Ground-space overlaps and the gap of a 5-state chain with a matrix-product ground state

On an infinite chain with the states |0⟩, |1⟩, |2⟩, |3⟩, |4⟩, Ω has amplitudes ⋯A(s₁)A(s₂)⋯, where
A(0) = [[0,0,1], [0,0,−2], [−1,0,0]]
A(1) = [[1,0,0], [1,1,0], [0,0,1]]
A(2) = [[2,−1,0], [−2,−1,0], [0,0,1]]
A(3) = [[1,2,0], [−1,0,0], [0,0,1]]
A(4) = [[0,0,3], [0,0,1], [0,1,0]]
In H = Σhᵢ, each h projects 2 adjacent sites on the kernel of their density matrix in Ω. Bound the bulk gap Δ.

All bounds are rounded outwards (lower ones down, upper ones up). Percentages come from the printed bounds.

The entries of A(s₁)A(s₂) give the 2-site states that occur in Ω:
(1,1): −|00⟩ + |11⟩ + 2|12⟩ + |13⟩ + |21⟩ + 6|22⟩ + 3|23⟩ + 3|31⟩ − 2|32⟩ − |33⟩ − 3|40⟩
(1,2): |04⟩ − |12⟩ + 2|13⟩ − |21⟩ − |22⟩ + 4|23⟩ + 2|31⟩ − 3|32⟩ + 2|33⟩ + 3|44⟩
(1,3): |01⟩ + |02⟩ + |03⟩ + |10⟩ + 3|14⟩ + 4|20⟩ + 5|24⟩ − 3|30⟩ + 5|34⟩ + 3|41⟩ + 3|42⟩ + 3|43⟩
(2,1): 2|00⟩ + 2|11⟩ − 3|21⟩ − 2|22⟩ − |23⟩ − |31⟩ − 2|32⟩ − |33⟩ − |40⟩
(2,2): −2|04⟩ + |11⟩ − 2|12⟩ + 2|13⟩ − |21⟩ + 3|22⟩ − 4|23⟩ + |32⟩ − 2|33⟩ + |44⟩
(2,3): −2|01⟩ − 2|02⟩ − 2|03⟩ − |10⟩ + 4|14⟩ − 7|24⟩ − |30⟩ − 3|34⟩ + |41⟩ + |42⟩ + |43⟩
(3,1): −|01⟩ − 2|02⟩ − |03⟩ − |10⟩ − |20⟩ − |30⟩ + |41⟩ − 2|42⟩ − |43⟩
(3,2): |02⟩ − 2|03⟩ + |14⟩ + |24⟩ + |34⟩ + |41⟩ − |42⟩
(3,3): −|00⟩ − 3|04⟩ + |11⟩ + |12⟩ + |13⟩ + |21⟩ + |22⟩ + |23⟩ + |31⟩ + |32⟩ + |33⟩ − 2|40⟩ + |44⟩
They span 9 of 25 dimensions. Products of length 2 span all 3×3 matrices and 3 sites have exactly 9 zero-energy states. So on any longer stretch those differ only by their end indices, and Ω is the infinite chain's only one.

Lower bounds. Let εₘ be the least nonzero level of m consecutive terms with open ends. Terms more than 1 apart commute, so their products are ≥ 0, and ‖h‖ ≤ 1. Squaring the block and adding its translates, as Knabe did, then gives Δ ≥ (mεₘ − 1)/(m − 1), which no length below makes positive. A semidefinite program also looks for a γ for which H² − γH splits into positive m-term pieces and positive distant products, so Δ ≥ γ.
m | largest matrix | εₘ ≥ | unknowns in the program | γ | seconds
2 | 63 | 0.1459 | 72 | fails (≈ −0.44) | 0.1
3 | 313 | 0.1432 | – | not run | 0.1

The transfer map E(X) = ΣA(s)XA(s)ᵀ is [[6,0,0,5,10], [−4,−1,0,1,1], [−4,0,−1,1,1], [6,3,3,2,5], [1,0,0,1,3]] on X₁₁,X₁₂,X₂₁,X₂₂,X₃₃ and [[4,1,−1,3], [−2,0,2,1], [−1,3,4,1], [2,1,−2,0]] on X₁₃,X₂₃,X₃₁,X₃₂. From (x + 1)(x − 1)²(x − 3)(x − 11)(x² + 2x − 13)(x² − 4x − 13) = 0 its top eigenvalue is λ = 11, with left eigenvector L = [[5,1,0], [1,4,0], [0,0,9]] and right R = [[15,−4,0], [−4,9,0], [0,0,3]]. The next in modulus is 6.12, so the correlation length is 1.71.

Inner products of n-site ground states are entries of Eⁿ, here block by block:
E²: [[76,15,15,50,115], [−13,4,3,−18,−33], [−13,3,4,−18,−33], [29,3,3,45,91], [15,3,3,10,24]]; [[21,4,−12,12], [−8,5,8,−4], [−12,12,21,4], [8,−4,−8,5]]
E³: [[751,135,135,625,1385], [−247,−58,−57,−127,−312], [−247,−57,−58,−127,−312], [511,132,132,332,794], [150,27,27,125,278]]; [[112,−3,−85,55], [−58,12,58,−11], [−85,55,112,−3], [58,−11,−58,12]]
They fix δ = ‖G_XY G_YZ − G_XYZ‖, where G projects on the zero-energy states of adjacent stretches X, Y, Z. Following Fannes, Nachtergaele and Werner, cover the chain by blocks XY of m terms, s = |X| = |Z| sites apart. Each is at least εₘ(1 − G), and those projectors add up to an operator with gap at least 1 − 2δ. Averaging over the s placements gives Δ ≥ (s/m)εₘ(1 − 2δ):
2+1+2 sites: δ ≤ 0.677, no bound
2+2+2 sites: δ ≤ 0.332, Δ ≥ (2/3)·0.1432·0.336 ≥ 0.0320
Nachtergaele's martingale method instead sorts an excitation by the leftmost site Z at which it leaves the ground space. If YZ has n sites and m terms, X is infinite and δ√n < 1, then Δ ≥ εₘ(1 − δ√n)²/m:
∞+2+1 sites: δ ≤ 0.354, δ√3 ≤ 0.614, Δ ≥ 0.1459·0.386²/2 ≥ 0.0108
∞+3+1 sites: δ ≤ 0.183, δ√4 ≤ 0.366, Δ ≥ 0.1432·0.634²/3 ≥ 0.0191

One site has density matrix [[186,0,0,0,42], [0,188,80,24,0], [0,80,562,69,0], [0,24,69,248,0], [42,0,0,0,246]]/1430. A single mode Σₓe^(ikx)(Oₓ − ⟨O⟩)Ω is orthogonal to Ω, so Δ is at most its energy f/S, where f and S are the Fourier sums over all x of ⟨O₀†HOₓ⟩ and of the connected Cₓ = ⟨O₀†Oₓ⟩. Cₓ and S come from unrounded values. The 9 best distinct bounds from the |s⟩⟨t|, with k the best multiple of π/2 or π/3 for each O:
O | ⟨O⟩ | C₀, C₁, C₂ | f | k | S | Δ ≤
|0⟩⟨1| | 0 | 94/715, 3/286, 0.00696 | 0.1644 − 0.009809 cos k | 0 | 0.1756 | 0.881
|2⟩⟨0| | 0 | 93/715, 171/7865, 0.0193 | 0.107 − 0.00167 cos k | 0 | 457/1760 | 0.406
|2⟩⟨1| | 8/143 | 0.128, 0.00952, 0.0108 | 0.110 + 0.0111 cos k | 0 | 0.172 | 0.705
|2⟩⟨2| | 281/715 | 0.239, 0.0486, 0.00951 | 0.2731 + 0.02290 cos k | 0 | 0.3615 | 0.819
|2⟩⟨3| | 69/1430 | 0.171, −0.0468, 0.0256 | 0.156 − 0.0139 cos k | π | 0.353 | 0.482
|2⟩⟨4| | 0 | 123/715, 42/7865, 0.0154 | 0.1722 − 0.006940 cos k | 0 | 141/572 | 0.671
|3⟩⟨2| | 69/1430 | 0.391, −0.0468, 0.0256 | 0.4752 − 0.002550 cos k | π | 0.5726 | 0.835
|4⟩⟨1| | 0 | 94/715, 21/1210, 0.00837 | 0.150 + 0.000813 cos k | 0 | 0.199 | 0.758
|4⟩⟨3| | 0 | 124/715, 0.0135, 0.00415 | 0.1913 − 0.009513 cos k | 0 | 0.2116 | 0.860
Optimizing a plane wave of one tensor that replaces the A's on 1, 2, 3 sites (36, 180, 900 parameters, 5 s) gives Δ ≤ 0.0923, 0.0794, 0.0784 at k = 0.

So 0.0320 ≤ Δ ≤ 0.0784, a width of 59% of the upper bound. Overlapping blocks reach 41% of the upper bound, and the martingale method 24%.